Bottom of the lowest band, from local energies, in a hexagonal lattice with plane group p3m1

A particle in the infinite continuum has H = −∇² + V, where

V = −0.4 C₁ − 0.4 C₂ − 0.3 C₃
C₁ = cos x + cos y + cos(x − y)
C₂ = sin x − sin y − sin(x − y)
C₃ = cos 2x + cos 2y + cos(2x − 2y)

The coordinates are the phases bᵢ·r of the cell's reciprocal basis, so ∇² = ∂x² + ∂x∂y + ∂y², with energies in units of ħ²b₁²/2m. Reciprocal vectors G = (h, j) have integer entries, and |G|² = h² + hj + j². Bound the least energy E₀, which is measured from V's mean.

Bounds are rounded outwards (lower ones down, upper ones up). Percentages come from the printed numbers.

Term by term V ≥ −(0.4×3 + 0.4×3 + 0.3×3) = −3.3, and subdividing the cell proves V ≥ v = −2.11. To improve on E₀ ≥ −2.11, write H = (∇ + ∇S)†·(∇ + ∇S) + ε, with S real and periodic. Here ε = V + ∇²S − |∇S|² is the local energy of exp(−S). The first term is nonnegative and annihilates exp(−S), so min ε ≤ E₀ ≤ max ε (Barta).

Build S from C₁, C₂ and C₃. Each symmetrized wave C below has −∇²C = tC, so its coefficient in ∇Cᵢ·∇Cⱼ is that in CᵢCⱼ times (tᵢ + tⱼ − t)/2.

wave | t | size at most
C₁ | 1 | 3
C₂ | 1 | 3
C₃ | 4 | 3
C₄ = cos(2x − y) + cos(x − 2y) + cos(x + y) | 3 | 3
C₅ = sin 2x − sin 2y − sin(2x − 2y) | 4 | 3
C₆ = cos(3x − 2y) + cos(3x − y) + cos(2x − 3y) + cos(2x + y) + cos(x − 3y) + cos(x + 2y) | 7 | 6
C₇ = sin(3x − 2y) − sin(3x − y) + sin(2x − 3y) − sin(2x + y) − sin(x − 3y) + sin(x + 2y) | 7 | 6
C₈ = cos 3x + cos 3y + cos(3x − 3y) | 9 | 3
C₉ = sin 3x − sin 3y − sin(3x − 3y) | 9 | 3
C₁₀ = cos(4x − 2y) + cos(2x − 4y) + cos(2x + 2y) | 12 | 3
C₁₁ = cos 4x + cos 4y + cos(4x − 4y) | 16 | 3

C₁² = 3/2 + C₁ + C₄ + (1/2) C₃, so |∇C₁|² = 3/2 + (1/2) C₁ − (1/2) C₄ − (1/2) C₃
C₁C₂ = −C₂ + (1/2) C₅, so ∇C₁·∇C₂ = −(1/2) C₂ − (1/2) C₅
C₁C₃ = (1/2) C₁ + C₄ + (1/2) C₆ + (1/2) C₈, so ∇C₁·∇C₃ = C₁ + C₄ − (1/2) C₆ − C₈
C₂² = 3/2 − C₁ + C₄ − (1/2) C₃, so |∇C₂|² = 3/2 − (1/2) C₁ − (1/2) C₄ + (1/2) C₃
C₂C₃ = −(1/2) C₂ + (1/2) C₇ + (1/2) C₉, so ∇C₂·∇C₃ = −C₂ − (1/2) C₇ − C₉
C₃² = 3/2 + C₃ + C₁₀ + (1/2) C₁₁, so |∇C₃|² = 6 + 2 C₃ − 2 C₁₀ − 2 C₁₁

For S = s₁C₁ + s₂C₂ + s₃C₃, ε has mean −1.5 s₁² − 1.5 s₂² − 6 s₃², and its terms include C₁ times −0.4 − s₁ − 0.5 s₁² − 2 s₁s₃ + 0.5 s₂², C₂ times −0.4 − s₂ + s₁s₂ + 2 s₂s₃ and C₃ times −0.3 − 4 s₃ + 0.5 s₁² − 0.5 s₂² − 2 s₃².

The coefficients −0.4, −0.4 and −0.075 would make ∇²S cancel V. Tuned for a term-by-term estimate, S = −0.27 C₁ − 0.28 C₂ − 0.078 C₃ gives
ε = −0.263454 − 0.16937 C₁ − 0.00072 C₂ − 0.002918 C₃ + 0.03353 C₄ + 0.0756 C₅ + 0.02106 C₆ + 0.02184 C₇ + 0.04212 C₈ + 0.04368 C₉ + 0.012168 C₁₀ + 0.012168 C₁₁.
The waves add up to at most 1.4343 in size, so E₀ ≥ −1.698.

Tuned for the true minimum, S = −0.38 C₁ − 0.13 C₂ − 0.04 C₃ gives
ε = −0.25155 − 0.11415 C₁ − 0.2102 C₂ − 0.07945 C₃ + 0.05025 C₄ + 0.0494 C₅ + 0.0152 C₆ + 0.0052 C₇ + 0.0304 C₈ + 0.0104 C₉ + 0.0032 C₁₀ + 0.0032 C₁₁.
Subdivision proves −0.579 ≤ ε ≤ 0.95 everywhere.

Since min ε is concave in S, it can be maximized numerically, and then proved by subdivision. The listed waves join S in order of their terms' sizes in the last ε above. The shortfall is measured from the upper end of −0.44314 ≤ E₀ ≤ −0.44313, which Ritz's method and a Schur complement give in 501 fully symmetric functions (the ground state is positive, so it has that symmetry).

waves in S | rounded coefficients of C₁, C₂, C₃ | E₀ ≥ | relative shortfall | time
C₁, C₂ and C₃ | −0.38, −0.13, −0.040 | −0.578 | 30% | 38 ms
+ C₄, C₅ | −0.44, −0.20, −0.045 | −0.518 | 17% | 52 ms
+ C₆, C₇, C₈ | −0.46, −0.21, −0.049 | −0.460 | 3.8% | 70 ms
+ C₉, C₁₀, C₁₁ | −0.46, −0.20, −0.048 | −0.4495 | 1.4% | 0.2 s
+ 11 more from the previous row's ε | −0.47, −0.21, −0.047 | −0.4450 | 0.42% | 1.6 s

The dual of the first row minimizes the energy over densities subject only to the uncertainty relation ⟨−∇²⟩ ≥ (1/4) ⟨C₁⟩²/⟨3/2 + (1/2) C₁ − (1/2) C₄ − (1/2) C₃⟩ and those for other mixtures of C₁, C₂ and C₃. These means are uncertified:

mean of | relaxed density | ground state
C₁ | 1.3 | 1.6
C₂ | 0.31 | 0.12
C₃ | 0.89 | 0.56
−∇² | 0.35 | 0.42

Second-order perturbation theory gives −0.4²×(3/2)/1 − 0.4²×(3/2)/1 − 0.3²×(3/2)/4 ≈ −0.5138, which is provably too low, by about 16% of |E₀|.